Weighted clusters for the SU(3) Heisenberg model on a bond-depleted simple cubic lattice, J = (0.5, 0.4, 1)

SU(3) spins, each with three colours, sit on an infinite simple cubic lattice with 1/6 of its bonds removed. Its 3D cell has eight sites (A1 to A4, B1 to B4), and B3(1,0,0) is B3 shifted by (1,0,0) cells. Each cell's 20 bonds form three symmetry classes:
class 1, J₁ = 0.5: A1–B3, A1–B3(1,0,0), A2–B2, A2–B2(1,0,0), A3–B1, A3–B1(−1,0,0), A4–B4, A4–B4(−1,0,0) (making chains)
class 2, J₂ = 0.4: A1–B1, A1–B4, A2–B1, A2–B4, A3–B2, A3–B3, A4–B2, A4–B3 (making squares)
class 3, J₃ = 1: A1–A3(1,0,1), A1–A4(0,−1,0), A2–A3(1,1,0), A2–A4(0,0,−1) (making squares)
H = Σ J Pᵢⱼ counts each bond once. Pᵢⱼ swaps two sites' colours. Bound the ground-state energy per site, e.

Bounds are rounded outwards (lower ones down, upper ones up). Gaps and percentages come from the printed numbers.

Let p₁, p₂, p₃ be the means of ⟨P⟩ over each class. Then e = 0.5 p₁ + 0.4 p₂ + 0.5 p₃. The contents of Young diagrams with at most three rows show 2p₁ + 2p₃ ≥ −2 on a four-arm star (A1, B3, A4(0,−1,0), B3(1,0,0), A3(1,0,1)) and 2p₁ + 2p₂ + 2p₃ ≥ −2 on a six-arm star (A1, B1, B3, B4, A4(0,−1,0), B3(1,0,0), A3(1,0,1)). Multiplying by 0.05 and 0.2 and summing gives e ≥ −0.5000.

Any state bounds e from above. These repeat a unit along the given cell vectors, perhaps with commuting or disjoint gates on top, so that interval arithmetic can evaluate them on the infinite lattice.
optimized unit | repeated by | e ≤
eight unentangled spins | (1,0,0) (0,1,0) (0,0,1) | 10⁻⁶
one 9-site, one 8-site and one 7-site cluster | (1,1,−1) (1,0,1) (0,1,1) | −0.2988
one 9-site, one 8-site and one 7-site cluster joined by seven 3-site and one 2-site gate | (1,1,1) (1,0,−1) (0,1,−1) | −0.3411

For Anderson's cluster bound, spread one cell's total couplings, 4 for p₁, 3.2 for p₂ and 4 for p₃, over the matching terms in a cluster, to make an operator W. Averaged over its symmetry copies, ⟨W⟩ = 8e in the ground state, so e ≥ λ/8 for its lowest eigenvalue λ. The weights can be tuned, and other terms added with weights that cancel over equivalent places, since neither changes that average. These are four of 28 clusters tried with tuned weights, each the best trade-off of bound and simplicity in its size range, except III, picked as a weaker contrast:
I, A1 with its six neighbours: A1, A4(0,−1,0), A3(1,0,1), B1, B4, B3, B3(1,0,0)
II, A1 with its six neighbours and one further site: A1, A4(0,−1,0), A3(1,0,1), A2(0,−1,1), B1, B4, B3, B3(1,0,0)
III, B1 with its four neighbours and four further sites: B1, A1, A2, A3, A3(1,0,0), A1(0,0,−1), A2(0,−1,0), A1(−1,0,−1), A2(−1,−1,0)
IV, a class-1 bond with seven of its eight neighbours and two further sites: A1, B3, B3(1,0,0), A3, A4, B1, B4, A4(0,−1,0), A3(1,0,1), A2(0,−1,1), B2

The table has certified lower bounds on e, with the number of free weights in brackets. The gap is from a row's best bound to the best trial state's energy, relative to 0.8078, that state's depth below the infinite-temperature energy 7/15.
cluster | sites | bonds by class | equal weights | tuned weights | added pair terms | added three-site terms | gap | seconds
I | 7 | 2+2+2 | −0.4861 | none free | none free | none free | 18% | 0.1
II | 8 | 2+2+4 | −0.6611 | −0.4861 (1) | −0.4857 (2) | −0.4850 (4) | 18% | 0.7
III | 9 | 2+2+4 | −0.8580 | none free | −0.8578 (1) | −0.8541 (2) | 64% | 0.5
IV | 11 | 4+6+4 | −0.7197 | −0.4849 (5) | −0.4827 (12) | not run | 18% | 20
On IV, tuned weights close 62% of the gap from −0.7197 and added pair terms 0.58%. The 8 sites of II beat the 9 of III by 0.3691.

Number the sites of I from 1 to 7. Equal weights put 2 for p₁ on 1–6, 1–7; 1.6 for p₂ on 1–4, 1–5; 2 for p₃ on 1–2, 1–3. For the Young diagrams [5,1,1], [4,2,1], [3,3,1], [3,2,2], [6,1], W's lowest levels are −3.8886, −3.8648, −3.7933, −2.4000, −1.8886, and no other sector goes below the least of them. Interval Cholesky factorization proves W ≥ −3.8886, so e ≥ −0.4861.

The best lower bound is the table's entry for IV with added pair terms, whose certificate isn't printed. So −0.4827 ≤ e ≤ −0.3411, which is 0.3411 to 0.4827 below the unentangled state's 0.
uncertified mean | optimum of cluster IV | best trial state | difference × coefficient in e
p₁ | −0.4387 | −0.2673 | 0.0857
p₂ | −0.1333 | 0.0564 | 0.0759
p₃ | −0.4199 | −0.4602 | −0.0202
The last column adds up to 0.1414, which differs from cluster IV's gap of 0.1416 owing to rounding.

Reusing cluster I, without added terms, at other values of J₁ gives these bounds, beside its uncertified means:
J₁ | e ≥ | p₁ | p₂ | p₃
−0.1 | −0.5367 | 0.72 | −0.26 | −0.72
0.1 | −0.4631 | 0.11 | −0.18 | −0.80
0.3 | −0.4597 | −0.06 | −0.15 | −0.76
0.7 | −0.6338 | −0.78 | −0.06 | −0.13
0.9 | −0.7959 | −0.84 | −0.02 | −0.07
1.3 | −1.1462 | −0.91 | 0.06 | 0.02
Used as a trial state at another J₁, the original ground state has energy e + (p₁)(J₁ − 0.5), which can't be below that row's bound. Since e ≤ −0.3411, J₁ = 0.1 gives p₁ ≤ (−0.4631 + 0.3411)/(−0.4) ≤ 0.305.